Ground state of a quantum graph with two independent loops and four Dirichlet ends

The wires are AB, AC, AE, BD, BE, CF, EL, FG, GH, HI, HJ, IL, JK, JM, LN, CO, FO, GO, IO of length 1. On each, the Hamiltonian is −d²/dx². At an end marked O, ψ = 0. At the vertices A to N, ψ is continuous and its outgoing slopes add up to zero. Bound the lowest level λ₁.

Bounds are rounded outwards (lower ones down, upper ones up), and the tabulated energies are rounded up. Gaps come from the printed bounds.

The total length is 19, and cutting BD, HJ, JK, JM or LN would isolate a part from O, so rearrangement onto an interval with one free end gives λ₁ ≥ π²/1444 ≥ 0.00683.

The torsion function w solves −w″ = 1. Its vertex values, named after the vertices, obey Σ(own − neighbour's)/ℓ = Σℓ/2, summed over a vertex's wires, of lengths ℓ:

6A − 2B − 2C − 2E = 3
−2A + 6B − 2D − 2E = 3
−2A + 6C − 2F = 3
−2B + 2D = 1
−2A − 2B + 6E − 2L = 3
−2C + 6F − 2G = 3
−2F + 6G − 2H = 3
−2G + 6H − 2I − 2J = 3
−2H + 6I − 2L = 3
−2H + 6J − 2K − 2M = 3
−2J + 2K = 1
−2E − 2I + 6L − 2N = 3
−2J + 2M = 1
−2L + 2N = 1

So (A, B, C, D, E, F, G, H, I, J, K, L, M, N) = (3629, 4281, 1888, 4496, 4073, 1390, 1637, 2876, 2395, 3951, 4166, 3664, 4166, 3879)/430.

wire | ℓ | w, with x from the first end | maximum | ∫w | ∫w²
AB | 1 | 3629/430 + 867x/430 − x²/2 | 9.956 at B | 9.28 | 86.3
AC | 1 | 3629/430 − 763x/215 − x²/2 | 8.440 at A | 6.50 | 43.6
AE | 1 | 3629/430 + 659x/430 − x²/2 | 9.472 at E | 9.04 | 81.8
BD | 1 | 4281/430 + x − x²/2 | 10.4558 at D | 10.29 | 105.9
BE | 1 | 4281/430 + 7x/430 − x²/2 | 9.956 at x = 7/430 | 9.80 | 96.0
CF | 1 | 944/215 − 283x/430 − x²/2 | 4.391 at C | 3.89 | 15.3
EL | 1 | 4073/430 − 97x/215 − x²/2 | 9.472 at E | 9.08 | 82.5
FG | 1 | 139/43 + 231x/215 − x²/2 | 3.807 at G | 3.60 | 13.0
GH | 1 | 1637/430 + 727x/215 − x²/2 | 6.688 at H | 5.33 | 29.1
HI | 1 | 1438/215 − 133x/215 − x²/2 | 6.688 at H | 6.21 | 38.7
HJ | 1 | 1438/215 + 3x − x²/2 | 9.188 at J | 8.02 | 64.9
IL | 1 | 479/86 + 742x/215 − x²/2 | 8.521 at L | 7.13 | 51.5
JK | 1 | 3951/430 + x − x²/2 | 9.688 at K | 9.52 | 90.7
JM | 1 | 3951/430 + x − x²/2 | 9.688 at M | 9.52 | 90.7
LN | 1 | 1832/215 + x − x²/2 | 9.021 at N | 8.85 | 78.4
CO | 1 | 944/215 − 1673x/430 − x²/2 | 4.391 at C | 2.28 | 6.8
FO | 1 | 139/43 − 235x/86 − x²/2 | 139/43 at F | 1.70 | 3.8
GO | 1 | 1637/430 − 711x/215 − x²/2 | 3.807 at G | 1.99 | 5.2
IO | 1 | 479/86 − 218x/43 − x²/2 | 5.570 at I | 2.87 | 10.8

For a positive function, the least value of −w″/w is a lower bound (Barta), so λ₁ ≥ 1/max w ≥ 0.09564. As a trial state, w gives λ₁ ≤ ∫w/∫w² ≈ 124.9/995.0, at most 0.1256.

A bound on λ₂ comes from the trace of the Green function. Between vertices it is the inverse R of the conductance matrix, and 430R has the lower triangle

A: 478
B: 432 663
C: 186 169 237
D: 432 663 169 1093
E: 386 464 152 464 542
F: 80 75 95 75 70 205
G: 54 56 48 56 58 90 222
H: 82 93 49 93 104 65 146 373
I: 110 130 50 130 150 40 70 170 270
J: 82 93 49 93 104 65 146 373 170 803
K: 82 93 49 93 104 65 146 373 170 803 1233
L: 248 297 101 297 346 55 64 137 210 137 137 493
M: 82 93 49 93 104 65 146 373 170 803 803 137 1233
N: 248 297 101 297 346 55 64 137 210 137 137 493 137 923

Setting ψ = 0 at all vertices lowers no level, and reduces Σ1/λₙ by T = Σℓ(Rᵤᵤ + Rᵤᵥ + Rᵥᵥ)/3 = (1573 + 901 + 1406 + 2419 + 1669 + 537 + 1381 + 517 + 741 + 813 + 1549 + 973 + 2839 + 2839 + 1909 + 237 + 205 + 222 + 270)/1290 = 2300/129. It leaves the lowest levels π² and π². So 1/λ₁ ≤ T + 1/π², or λ₁ ≥ 0.05577, and 1/λ₂ ≤ T + 2/π² − 1/0.1256, or λ₂ ≥ 0.0993. That fails to clear 0.1256.

Grounding one more vertex (ψ = 0 there) gives a lowest level of at most λ₂. The new torsion function peaks at 8.241 for A, 8.292 for B, 8.781 for C, 8.799 for D, 7.871 for E, 9.273 for F, 9.495 for G, 8.788 for H, 7.774 for I, 9.392 for J, 9.725 for K, 7.320 for L, 9.725 for M and 8.349 for N. With L grounded it has A = 4095/986, B = 4755/986, C = 1304/493, D = 2624/493, E = 3443/986, F = 1125/493, G = 2663/986, H = 2130/493, I = 1913/986, J = 6725/986, K = 3609/493, M = 3609/493, N = 1/2 and peaks at K and at M, so Barta gives λ₂ ≥ 0.136.

With more digits, the energy of w is 124.91/994.98 ≈ 0.12554, and its variance is 19/994.98 − 0.12554² ≈ 0.00334. Temple's bound is 0.12554 − 0.00334/(0.136 − 0.12554), which leaves nothing. Each further step solves −v″ = w and replaces w by v. The table gives its energy and variance, and Temple's bound both with λ₂ ≥ 0.136 and with λ₂ ≥ 0.205, which an exact count of levels proves.

step | upper | variance | lower, with 0.136 | with 0.205 | smaller gap/upper | time so far
1 | 0.1256 | 0.00334 | no bound | 0.0835 | 34% | <1 ms
2 | 0.1230144 | 3.73×10⁻⁵ | 0.12014 | 0.12255 | 0.38% | 4 ms
3 | 0.122938 | 2.33×10⁻⁶ | 0.122759 | 0.122909 | 0.024% | 8 ms
4 | 0.12292299 | 6.48×10⁻⁷ | 0.1228734 | 0.1229150 | 0.0065% | 10 ms